49 particles with the logarithmic repulsion −ln r in a periodic 2D cell

49 identical classical particles lie in a periodic cell of area 49, which is a square. They and their images interact by v(r) = −ln r, in a uniform neutralizing background. Enclose e₀, the least value of the energy per particle e.

Bounds, including those on the frustration, are rounded outwards (lower ones down, upper ones up). Gaps come from the printed bounds.

The edges are 7, 7, and the wave exp(2πik·x) with indices (n₁ n₂) has k² = q/49, where q = n₁² + n₂². Take Ewald's split v = s + w with s = ½E₁(πr²), and let a hat denote the Fourier transform. Then e = b + ½ Σ s(r) + ½ Σ m ŵ(k). The first sum is over a particle's partners and images, averaged over particles, and the second over k ≠ 0, with m = |Σ exp(2πik·x)|²/2401. The constant is b = [−ŝ(0) − w(0)]/2 = −0.680486. Both sums are nonnegative, so e₀ ≥ −0.6805.

A Bravais lattice fits if its reciprocal basis has integer indices with determinant ±49. The best found are:
basis | q | first three r (partners) | ½ Σ s | ½ Σ m ŵ | e, at most
(7 0) (3 −7) | 49, 58 | 1 (2), 1.088 (2), 1.152 (2) | 0.009664 | 0.012004 | −0.65881
(7 0) (2 −7) | 49, 53 | 1 (2), 1.04 (2), 1.229 (2) | 0.01020 | 0.01273 | −0.65755
(7 0) (1 7) | 49, 50 | 1 (2), 1.01 (2), 1.317 (2) | 0.01087 | 0.01364 | −0.65597
(7 0) (0 7) | 49, 49 | 1 (4), 1.414 (4), 2 (4) | 0.01117 | 0.01405 | −0.65526
None of 304 numerical descents beats the first.

Following Delsarte and Yudin, move a function g(x) = Σ g_k cos(2πk·x)/49 from the first sum to the second. Both stay nonnegative if g lies below s summed over images and g_k ≥ −ŵ(k), and the bound rises by [g₀ − g(0)]/2. Linear programs find g, and Taylor bounds on boxes prove the inequality. Gaps are relative to the 0.0217 between b and the upper bound. Unused waves have g_k = 0, so their ½ Σ m ŵ is dropped, which is listed for the best trial on the same scale. The relaxed (dual) optimum can give an unused wave an impossible m ≤ −0.002, and the first with k² < 5.5 is named.
q up to | waves | lower bound | gap | dropped | violated | seconds
16 | 48 | −0.6793 | 94% | 55% | m(4 1) = −0.46 | 0.2
32 | 100 | −0.6736 | 68% | 55% | m(5 3) = −0.36 | 0.2
53 | 176 | −0.6704 | 53% | 24% | m(8 2) = −0.019 | 0.5
109 | 348 | −0.66045 | 7.6% | under 0.1% | m(8 7) = −0.18 | 0.4
164 | 516 | −0.66015 | 6.2% | under 0.1% | m(13 0) = −0.11 | 0.9
245 | 776 | −0.66014 | 6.1% | under 0.1% | m(16 1) = −0.092 | 0.7
So −0.66014 ≤ e₀ ≤ −0.65881.

Some waves of the best certificate, with m averaged over those related by symmetry (uncertified; 0 means zero within the solvers' tolerance):
indices | number | q | k | ŵ | ŵ + g_k | m, relaxed | m, trial
(1 0) | 4 | 1 | 0.143 | 7.31 | 7.31 | 0 | 0
(1 1) | 4 | 2 | 0.202 | 3.43 | 3.43 | 0 | 0
(2 0) | 4 | 4 | 0.286 | 1.51 | 1.50 | 0 | 0
(6 0) | 4 | 36 | 0.857 | 0.0215 | 0.00910 | 0 | 0
(6 1) | 8 | 37 | 0.869 | 0.0197 | 0.00778 | 0 | 0
(6 2) | 8 | 40 | 0.904 | 0.0150 | 0.00461 | 0 | 0
(5 4) | 8 | 41 | 0.915 | 0.0137 | 0.00369 | 0 | 0
(6 3) | 8 | 45 | 0.958 | 0.00968 | 0.0015 | 0 | 0
(7 0) | 4 | 49 | 1.000 | 0.00688 | 0.00010 | 0 | 0.50
(5 5) | 4 | 50 | 1.010 | 0.00632 | 8.6×10⁻⁵ | 0 | 0
(7 1) | 8 | 50 | 1.010 | 0.00632 | 0 | 0.050 | 0
(6 4) | 8 | 52 | 1.030 | 0.00535 | 0 | 0.066 | 0
(7 2) | 8 | 53 | 1.040 | 0.00492 | 0 | 0.18 | 0
(7 3) | 8 | 58 | 1.088 | 0.00326 | 0 | 0.19 | 0.25
(6 5) | 8 | 61 | 1.116 | 0.00256 | 0 | 0.18 | 0
(8 0) | 4 | 64 | 1.143 | 0.00201 | 0 | 0.20 | 0
(7 4) | 8 | 65 | 1.152 | 0.00186 | 0.00027 | 0 | 0.25
(8 1) | 8 | 65 | 1.152 | 0.00186 | 2.4×10⁻⁵ | 0 | 0
(8 2) | 8 | 68 | 1.178 | 0.00147 | 0.00031 | 0 | 0
(6 6) | 4 | 72 | 1.212 | 0.00107 | 0.00065 | 0 | 0
Over all waves, and from unrounded values, the trial's ½ Σ (ŵ + g_k) m is 32% of the gap, with 21% from (7 4), and its pairs' s − g is the rest.

The infinite triangular crystal has e = −0.660559. This cell provably frustrates it, by between 0.00041 and 0.0018 per particle.